A ground-state bootstrap for a spin-½ chain with XIX and ZZZ terms

Each site n ∈ ℤ has a spin ½, with Pauli matrices Xₙ, Yₙ, Zₙ, and

H = Σₙ [−XₙXₙ₊₂ + 0.5 ZₙZₙ₊₁Zₙ₊₂].

Without a trial state, bound ⟨XₙXₙ₊₂⟩ and the energy per site, e, in every translation-invariant ground state.

Bounds are rounded outwards (lower ones down, upper ones up). Widths and percentages come from the printed bounds.

A ground state is stationary and no local operator A can lower its energy, so ⟨[H, A]⟩ = 0 and ⟨A†[H, A]⟩ ≥ 0. Here

[H, Xₙ] = 2i(0.5Zₙ₋₂Zₙ₋₁Yₙ + 0.5Zₙ₋₁YₙZₙ₊₁ + 0.5YₙZₙ₊₁Zₙ₊₂),
[H, Yₙ] = 2i(−Xₙ₋₂Zₙ − ZₙXₙ₊₂ − 0.5Zₙ₋₂Zₙ₋₁Xₙ − 0.5Zₙ₋₁XₙZₙ₊₁ − 0.5XₙZₙ₊₁Zₙ₊₂),
[H, Zₙ] = 2i(Xₙ₋₂Yₙ + YₙXₙ₊₂).

A semidefinite program over locally translation-invariant density matrices on three spins gives only ⟨XₙXₙ₊₂⟩ ≥ −1. Each line adds one equation, or the real part of one inequality, rescaled and with its strings translated to the origin. It was picked for its gain and brevity, from up to 12 violated ones tried at that step. Its value at the previous optimum and the program's new bound follow. Any last steps that gained almost nothing are left out.
- A = Z₁: ⟨X₁X₃⟩ ≥ 0 (was −1.00), and now ⟨XₙXₙ₊₂⟩ ≥ −0.001.

Starting afresh from e ≤ 1.501:
- A = Y₁X₂: ⟨2X₁X₃ − Z₁Z₂Z₃⟩ ≥ 0 (was −3.00), and now e ≤ 0.001.
No short condition was found that clearly improves ⟨XₙXₙ₊₂⟩ ≤ 1.

The state may be averaged over complex conjugation and over the Pauli strings that commute with H, which settles many equations. With the remaining ones that fit the window (for single strings A within it), and the inequalities of all A on k adjacent spins, the bounds are as follows. Widths are those of e, relative to the estimate |e| ≈ 1.03182 from the trial state below.

spins | k | equations | ⟨XₙXₙ₊₂⟩ | e | width / |e| | time
3 | 2 | 0 | −0.001 to 1 | −1.501 to 0.001 | 146% | 0.08 s
4 | 2 | 0 | −0.001 to 1 | −1.119 to 0.001 | 109% | 0.09 s
5 | 3 | 0 | 0.155 to 0.997 | −1.078 to −0.366 | 69% | 0.1 s
6 | 4 | 6 | 0.205 to 0.978 | −1.078 to −0.426 | 63% | 0.7 s
7 | 4 | 18 | 0.216 to 0.976 | −1.0360 to −0.428 | 59% | 4 s

A matrix-product state of bond dimension 32 has ⟨XₙXₙ₊₂⟩ = 0.9669 and proves e ≤ −1.03182. On seven spins:

conditions | ⟨XₙXₙ₊₂⟩
equations only | −0.976 to 0.976
equations, k = 1 | −0.001 to 0.976
equations, k = 2 | −0.001 to 0.976
equations, k = 3 | 0.169 to 0.976
equations, k = 4 | 0.216 to 0.976
e ≤ −1.03182 only | 0.923 to 0.982
equations, k = 4, e ≤ −1.03182 | 0.943 to 0.969

The interval from commutators, of width 0.760, is 13 times wider than the one from the trial energy, of width 0.059. On seven spins positivity alone gives e ≥ −1.0360, and commutators add nothing to these digits. Without a trial state, the best bounds are 0.216 ≤ ⟨XₙXₙ₊₂⟩ ≤ 0.976 and −1.0360 ≤ e ≤ −0.428. They come from the first table's row for seven spins. The programs' certificates are not printed.